The ground-state spin of Mn₈Ni₂ as a 10-site fragment of the face-centred cubic lattice

Sites 1, 10 are Ni²⁺ (s = 1); sites 2…9 are Mn²⁺ (s = 5/2). H = Σ J Sᵢ·Sⱼ over 17 bonds (model values, cm⁻¹):
J = 4 on 1–3, 8–10
J = 2 on 2–3, 2–6, 2–7, 2–8, 3–4, 3–7, 3–8, 3–9, 4–5, 4–8, 4–9, 5–9, 6–7, 7–8, 8–9
Without diagonalizing, which total spin from 0 to 22 has the least energy E(S)? M is the total Sᶻ.

Bounds, including those in the coupled state's steps, are rounded outwards (lower ones down, upper ones up). Differences and the percentage come from the printed bounds.

Lieb–Mattis fails on the loop 2–3–7–2, with its 3 antiferromagnetic bonds. A best collinear state turns 3, 5, 6, 8 down and frustrates 2–7, 3–8, 4–9, for an energy −207.5 + 2×37.5 = −132.5 and |M| = 2.

S(A) sums the spins on the sites A, and a ⊗ b → c gives the sizes of two spins and of their sum. In a coupled state Sᵢ acts as gᵢS(A) (projection theorem), with g = 1 at first. Joining A to B adds the energy K times the product S(A)·S(B), where K = Σ J gᵢgⱼ over the bonds between them:
  Align S(1,2,4,7) to 17/2: g = 2/17 for s = 1 and 5/17 for s = 5/2, inner bonds 2×6.25 = 12.5.
  Align S(3,5) to 5: g = 1/2.
  S(1,2,4,7) with S₆, 17/2 ⊗ 5/2 → 6: product (42 − 80.75 − 8.75)/2 = −23.75, K = 2×2×(5/17) = 20/17, energy −475/17; g scales by (80.75 − 23.75)/42 = 19/14 and −5/14.
  S(1,2,4,6,7) with S₉, 6 ⊗ 5/2 → 17/2: product (80.75 − 42 − 8.75)/2 = 15, K = 2×(95/238) = 95/119, energy 1425/119; g scales by (42 + 15)/80.75 = 12/17 and 5/17.
  S(1,2,4,6,7,9) with S(3,5), 17/2 ⊗ 5 → 7/2: product (15.75 − 80.75 − 30)/2 = −47.5, K = 4×(228/2023)×(1/2) + 4×2×(570/2023)×(1/2) + 2×2×(5/17)×(1/2) = 3926/2023, energy < −92.182; g scales by (80.75 − 47.5)/15.75 = 19/9 and −10/9.
  S(1…7,9) with S₁₀, 7/2 ⊗ 1 → 9/2: product (24.75 − 15.75 − 2)/2 = 3.5, K = 0, energy 0; g scales by (15.75 + 3.5)/24.75 = 7/9 and 2/9.
  S(1…7,9,10) with S₈, 9/2 ⊗ 5/2 → 2: product (6 − 24.75 − 8.75)/2 = −13.75, K = 3×2×(3610/7803) + 2×(−35/81) + 2×(665/1377) + 4×(2/9) > 3.76641, energy < −51.788.
So min E ≤ 12.5 − 475/17 + 1425/119 − 92.182 − 51.788 < −147.43, with S = 2. A matrix-product state certifies E(2) ≤ −151.23. Any sector with a lower bound above that is out.

Split H − 8M into solvable pieces, whose minima add up to a lower bound. M′ is a piece's own M:
  4 S₁·S₃ is least at 1 ⊗ 5/2 → 3/2: 4×(−3.5) = −14; likewise S₈·S₁₀
  2 S₂·S₆ − 4M′ is least at 5/2 ⊗ 5/2 → 1: 2×(−7.75) − 4×1 = −19.5; likewise S₄·S₅, S₅·S₉ and S₆·S₇
  −2 S₃·S₈ is least at 5/2 ⊗ 5/2 → 5: 2×(−6.25) = −12.5
  S(2,3,7,8)² − 4M′ is least at spin 1: 2 − 4×1 = −2; likewise S(3,4,8,9)²
Bonds in several pieces get their full J: 2×2 − 2 = 2 on 3–8 (and bonds equivalent by symmetry). The pieces' fields total 0 on 1, 10; 2×4 = 8 on 2…9. The field missing on single spins costs at most 2×8×1 = 16. Subtract the squares' s(s+1) terms, 70. The sum is −2×14 − 4×19.5 − 12.5 − 2×2 − 16 − 70 = −208.5, so at M = S, E(S) ≥ −208.5 + 8S. That reaches −151.23 at S ≈ 7.16, and excludes S ≥ 8.

A moment bound minimizes ⟨H⟩ requiring only ⟨O†O⟩ ≥ 0 for spin polynomials O of a given degree (at degree 3, scalars and vectors on connected sites), and that S² acts as S(S+1) in the moments used. Optimality adds two facts about a sector's lowest state: ⟨[H, Sᵢ·Sⱼ×Sₖ]⟩ = 0, and ⟨[O, [H, O]]⟩ ≥ 0 for O = Σ c Sᵢ·Sⱼ. Certified bounds on E(S) (costs are for S = 2), with a dash where one wasn't run:
S | multiplets | degree 1 (13 moments, <0.1 s) ≥ | degree 2 (182, 0.2 s) ≥ | + optimality (182, 0.3 s) ≥ | + degree 3 (615, 1 s) ≥ | trial ≤
0 | 22,266 | −170.25 | −141.54 | – | – | –
1 | 64,441 | −181.60 | −146.98 | −146.95 | −146.74 | −146.20
2 | 99,945 | −188.66 | −151.37 | −151.35 | −151.24 | −151.23
3 | 125,559 | −188.88 | −148.15 | −148.10 | −147.87 | −147.82
4 | 139,609 | −184.68 | −143.71 | – | – | –
5 | 142,101 | −179.38 | −138.08 | – | – | –
6 | 134,541 | −172.95 | −131.24 | – | – | –
7 | 119,496 | −165.34 | −123.15 | – | – | –
The spins not listed are already excluded.

Degree 1 removes none; degree 2 removes S = 0, 1 and 3 to 7. E(2) is enclosed to 0.01 cm⁻¹ (0.0066% of 151.23). So the ground state has S = 2, as the collinear state suggests. The lowest level of another spin lies between −147.87 + 151.23 = 3.36 and −147.82 + 151.24 = 3.42 cm⁻¹ higher.

Uncertified mean ⟨Sᶻᵢ⟩ at M = S = 2 in the last relaxation (trial state in brackets): 0.73 (0.73) on {1,10}, 1.76 (1.76) on {2,4,7,9}, −1.64 (−1.64) on {3,8}, −1.62 (−1.62) on {5,6}. Over all sites they add up to M, apart from rounding.